Effective mass along ∇x from the ground state's density, in a rectangular lattice with plane group pg

In the infinite continuum, H = −∇² + (∇²√ρ)/√ρ has ground state √ρ, where

ρ = 1 + 0.6 C₁ + 0.4 C₂ + 0.4 C₃
C₁ = sin x sin y
C₂ = sin x cos y
C₃ = sin 2x sin y

The coordinates are the phases of the reciprocal basis vectors, in which ∇² = ∂x² + 2∂y². For small k along ∇x the lowest band is φ|k|². Bound φ = m/m*, which is also a mean-field condensate's superfluid fraction at this density.

Bounds are rounded outwards (lower ones down, upper ones up). Percentages come from the printed numbers.

For periodic u, the state √ρ exp(iκ(x + u)) has energy κ²J, where J = ⟨ρ|∇(x + u)|²⟩ is a mean over the cell. The best u is exact to order κ², so φ = min J. Subdividing the cell proves 0.06 ≤ ρ ≤ 1.94, so φ ≥ 0.06. By Cauchy–Schwarz, any conserved current also gives a lower bound. A uniform one gives φ ≥ 1/⟨1/ρ⟩ ≥ 0.70, and straight streamlines (Leggett) the mean of each line's harmonic mean, φ ≥ 0.75. At fixed x, ρ averages to 1, so no u(x) improves on φ ≤ 1.

Any u has a residual r = ∇·ρ∇(x + u), and correcting it would lower J by exactly ⟨r (−∇·ρ∇)⁻¹ r⟩. Replacing ρ there by its extremes puts the minimum between J − R/0.06 and J − R/1.94, where R = ⟨r (−∇²)⁻¹ r⟩. These 14 waves are needed, with −∇²f = tf:

wave | t | mean square
f₁ = cos x cos y | 3 | 1/4
f₂ = cos x sin y | 3 | 1/4
f₃ = cos 2x sin y | 6 | 1/4
f₄ = sin x | 1 | 1/2
f₅ = sin 2x | 4 | 1/2
f₆ = sin 3x | 9 | 1/2
f₇ = sin x sin 2y | 9 | 1/4
f₈ = sin x cos 2y | 9 | 1/4
f₉ = sin 2x sin 2y | 12 | 1/4
f₁₀ = sin 2x cos 2y | 12 | 1/4
f₁₁ = sin 4x | 16 | 1/2
f₁₂ = sin 3x sin 2y | 17 | 1/4
f₁₃ = sin 3x cos 2y | 17 | 1/4
f₁₄ = sin 4x cos 2y | 24 | 1/4

∇x·∇C₁ = f₂, ∇x·∇C₂ = f₁ and ∇x·∇C₃ = 2 f₃. So u = 0 has r = 0.4 f₁ + 0.6 f₂ + 0.8 f₃ and R = 0.4²×(1/4)/3 + 0.6²×(1/4)/3 + 0.8²×(1/4)/6 ≈ 0.07000, giving −0.167 ≤ φ ≤ 0.964, which gains nothing from below. Next vary u in f₁, f₂ and f₃.

−∇·(C₁∇f₁) = (3/2) f₉
−∇·(C₂∇f₁) = (1/2) f₅ + (3/2) f₁₀
−∇·(C₃∇f₁) = (3/4) f₇ + (7/4) f₁₂
−∇·(C₁∇f₂) = (1/2) f₅ − (3/2) f₁₀
−∇·(C₂∇f₂) = (3/2) f₉
−∇·(C₃∇f₂) = −(1/4) f₄ + (3/4) f₆ − (3/4) f₈ − (7/4) f₁₃
−∇·(C₁∇f₃) = −(1/2) f₄ + (3/2) f₆ + (3/2) f₈ − (5/2) f₁₃
−∇·(C₂∇f₃) = −(3/2) f₇ + (5/2) f₁₂
−∇·(C₃∇f₃) = 2 f₁₁ − 3 f₁₄

With coefficients c₁, c₂ and c₃, J = 1 − 0.2 c₁ − 0.3 c₂ − 0.4 c₃ + 0.75 c₁² + 0.75 c₂² + 1.5 c₃². Near its minimum, u = 0.13 f₁ + 0.2 f₂ + 0.13 f₃ has J ≈ 0.930 and
r = 0.01 f₁ + 0.02 f₃ + 0.059 f₄ − 0.086 f₅ − 0.177 f₆ + 0.039 f₇ − 0.057 f₈ − 0.237 f₉ + 0.102 f₁₀ − 0.104 f₁₁ − 0.221 f₁₂ + 0.335 f₁₃ + 0.156 f₁₄.
Then R ≈ 0.00891 (its largest parts being 20% from f₆, 20% from f₄ and 19% from f₁₃), so 0.78 ≤ φ ≤ 0.93. The best u has the symmetry of ∇x·∇ρ, and all such waves up to a cutoff give:

symmetrized waves in u | J ≤ | φ ≥ | φ ≤ | width/(1 − φ) | time
8 with t ≤ 6 | 0.93 | 0.80 | 0.93 | 154% | 0.7 ms
18 with t ≤ 17 | 0.920 | 0.886 | 0.919 | 39% | 0.6 ms
42 with t ≤ 36 | 0.9167 | 0.9094 | 0.9165 | 8.4% | 10 ms
93 with t ≤ 82 | 0.91573 | 0.91480 | 0.91570 | 1.1% | 1 ms
205 with t ≤ 179 | 0.915588 | 0.915513 | 0.915586 | 0.086% | 7 ms
423 with t ≤ 384 | 0.9155754 | 0.9155722 | 0.9155753 | 0.0037% | 24 ms

So 1.0922094 ≤ m*/m ≤ 1.0922132. Second order in ρ − 1 gives 1 − 0.07000, which is provably too high, by about 17% of 1 − φ. Along ∇y, φ lies in [0.8821, 0.8822], so that direction is heavier.

Changing the modulation gives:

ρ | second order | certified φ
1 + 0.3 C₁ + 0.2 C₂ + 0.2 C₃ | 0.9825 | [0.9818, 0.9819]
1 + 0.4 C₂ + 0.4 C₃ | 0.9600 | [0.9581, 0.9582]
1 + 0.6 C₁ + 0.4 C₃ | 0.9433 | [0.9331, 0.9332]
1 + 0.6 C₁ + 0.4 C₂ | 0.9567 | [0.9538, 0.9539]